Error bounds on the C3–C4 spin correlation in cyclopentadienone

Cyclopentadienone, C₅H₄O, is the planar ring C(O)–CH–CH–CH–CH, numbered 1 to 5 in that order, with O6 on C1. The ring atoms lie on a circle in the yz plane, with z pointing from its centre to C1 and numbers increasing from +z towards +y, and outside bonds are radial. Its bonds, and their symmetric copies, are C1–C2 = 1.51, C2–C3 = 1.35, C3–C4 = 1.49, C1–O6 = 1.21 and C–H = 1.09 Å. Ĥ is the Coulomb Hamiltonian of 6 π electrons (36 more are frozen) in 6 orbitals: π₁² π₂² π₃² of Hartree–Fock (RHF) in cc-pVDZ, and the 3 virtual π combinations closest to the STO-3G space. Its rounded integrals define a finite-basis problem, not the continuum one. Energies are in mEh, with totals counted from E(RHF) = −266.500 Eh. The Fock levels are π₁ −562 (37% on O6), π₂ −447 (28% on O6), π₃ −338 (33% each on C2 and C5), π₄ 112 (20% each on C1 and O6), π₅ 342 (33% each on C3 and C4) and π₆ 367 (43% on C1). Percentages are uncertified weights of orbitals on atoms and, below, of vectors in excitations i → a of the RHF determinant (only the largest are listed).

ψ is the lowest of 95 ¹A₁ states (in C₂v), and A is the C3–C4 spin correlation, the scalar product of the π spins on the two atoms. Operators are projected on these states. Atomic orbitals are the valence STO-3G functions, projected on the active orbitals and Löwdin-orthogonalized. Enclose ⟨A⟩ in ψ from the means E, a and standard deviations σ, Δ of Ĥ, A in trial states φ: the normalized Møller–Plesset wavefunctions through a given order. A sharp floor under the second level may be used. Bounds are rounded outwards. Widths are taken from the printed bounds; other table entries, intermediate steps and diagnostics use unrounded values.

As an exception, ratios quoted in the text come from the printed numbers. Bounds on sin θ are rounded up, and the worst-case cos θ down.

On the ¹A₁ states, verified factorizations give A₋ = −0.75 ≤ A ≤ A₊ = 0.25. The determinant's Δ² = 0.239² is 23% π₂² → π₅², 13% π₃² → π₅² and 12% π₂ π₃ → π₄ π₅, and its σ² = 253² is 14% π₁ π₂ → π₄ π₆, 14% π₂ π₃ → π₄ π₅ and 9.0% π₃² → π₅². The second ¹A₁ level (28% π₃² → π₄²), rounded down, is β = 235. A verified Cholesky factorization of Ĥ − β plus a rank-one term proves that only ψ lies below it (this step needs the whole matrix, and is not timed below).

Write ψ = φ cos θ + χ sin θ, with χ ⊥ φ. Any admixture of levels above β adds to the spread of φ's energy, so (Temple, Eckart) tan θ ≤ σ/(β − E), which for order 1 is 114.5/(235 + 64.5): at worst, sin θ = 0.358 and cos θ = 0.9337. If B ⪰ 0 has mean b in φ, Cauchy–Schwarz gives ⟨B⟩ ≥ ⟨ψ|B|φ⟩²/b ≥ (b cos θ − Δ sin θ)²/b for a positive bracket (Weinhold). Here a = −0.025 and Δ = 0.2770. For B = A + 0.75 the bracket is 0.725×0.9337 − 0.2770×0.358 = 0.578, so ⟨A⟩ ≥ −0.75 + 0.578²/0.725 ≈ −0.29. For B = 0.25 − A the bracket is 0.275×0.9337 − 0.2770×0.358 = 0.158, so ⟨A⟩ ≤ 0.25 − 0.158²/0.275 ≈ 0.16.

The same steps for each trial state, with the milliseconds taken to find it, give:
φ | dimension | ms | E | σ | a | Δ | sin θ ≤ | lower | upper
RHF | 1 | <0.1 | 0.0 | 253 | −0.022 | 0.239 | 0.734 | −0.61 | A₊
order 1 | 31 | 0.1 | −64.5 | 115 | −0.025 | 0.277 | 0.358 | −0.29 | 0.16
order 2 | 89 | 0.2 | −77.9 | 60.7 | −0.028 | 0.296 | 0.191 | −0.17 | 0.09
order 3 | 95 | 0.2 | −81.4 | 34.0 | −0.030 | 0.307 | 0.107 | −0.11 | 0.04
order 4 | 95 | 0.2 | −82.3 | 19.1 | −0.032 | 0.313 | 0.0601 | −0.072 | 0.005
order 6 | 95 | 0.3 | −82.7 | 5.56 | −0.035 | 0.318 | 0.0176 | −0.047 | −0.024
order 8 | 95 | 0.5 | −82.7 | 1.45 | −0.0364 | 0.319 | 0.00455 | −0.0394 | −0.0334

The RHF value, −0.02155, is first excluded by order 6, and order 8 proves that correlation in this space lowers ⟨A⟩ by 0.0118 to 0.0179. ⟨A⟩ is negative, as order 6 is the first to prove. The width at order 8 is 38% of 0.0156, the distance from RHF's −0.0215 to the uncertified true −0.0371.

Diagonalization (uncertified) gives E₀ = −82.70 and ⟨A⟩ = −0.03705, and locates the slack. For some of the trial states, the table compares the bound on sin θ that an exact E₀ would allow with the true value, and then shows what the error χ is made of and how much it changes ⟨A⟩:
φ | E − E₀ | Eckart's √((E − E₀)/(β − E₀)) | true sin θ | χ | unsigned cosine of χ and (A − a)φ | linear term, sin 2θ ⟨χ, Aφ⟩ | ⟨A⟩ − a
order 1 | 18 | 0.24 | 0.17 | 76% doubles | 0.11 | −0.0096 | −0.012
order 2 | 4.8 | 0.13 | 0.086 | 62% doubles | 0.17 | −0.0084 | −0.0093
order 3 | 1.3 | 0.065 | 0.044 | 52% doubles | 0.24 | −0.0065 | −0.0068
order 4 | 0.38 | 0.035 | 0.023 | 45% doubles | 0.32 | −0.0046 | −0.0047
order 6 | 0.029 | 0.0095 | 0.0060 | 42% doubles | 0.50 | −0.0019 | −0.0019

At order 2, the bound on sin θ is 2.2 times the truth: it allows for an error only 318 above E₀, while the root-mean-square excitation is 709.

With order 8's sin θ ≤ 0.00455, the same quantity at some other places (* averaged over equivalent places) is bounded too:
place | range | RHF | a | Δ | lower | upper
C1–C2* | [−0.5, 0.25] | −0.018 | −0.0287 | 0.204 | −0.0306 | −0.0268
C2–C3* | [−0.75, 0.25] | −0.3304 | −0.4591 | 0.273 | −0.4616 | −0.4566
C1–O6 | [−0.75, 0.25] | −0.3056 | −0.4314 | 0.373 | −0.4348 | −0.4279
C1–C3* | [−0.5, 0.25] | −0.0043 | 0.0114 | 0.182 | 0.0097 | 0.0131
C2–C4* | [−0.75, 0.25] | −0.0001 | 0.0221 | 0.257 | 0.0196 | 0.0244
C2–C5 | [−0.75, 0.25] | −0.026 | −0.0526 | 0.329 | −0.0556 | −0.0495
C2–O6* | [−0.5, 0.25] | −3×10⁻⁵ | 0.0155 | 0.178 | 0.0138 | 0.0171

This proves the order C2–C3 < C1–O6 < C2–C5 < C3–C4 < C1–C2 < C1–C3 < C2–O6 < C2–C4.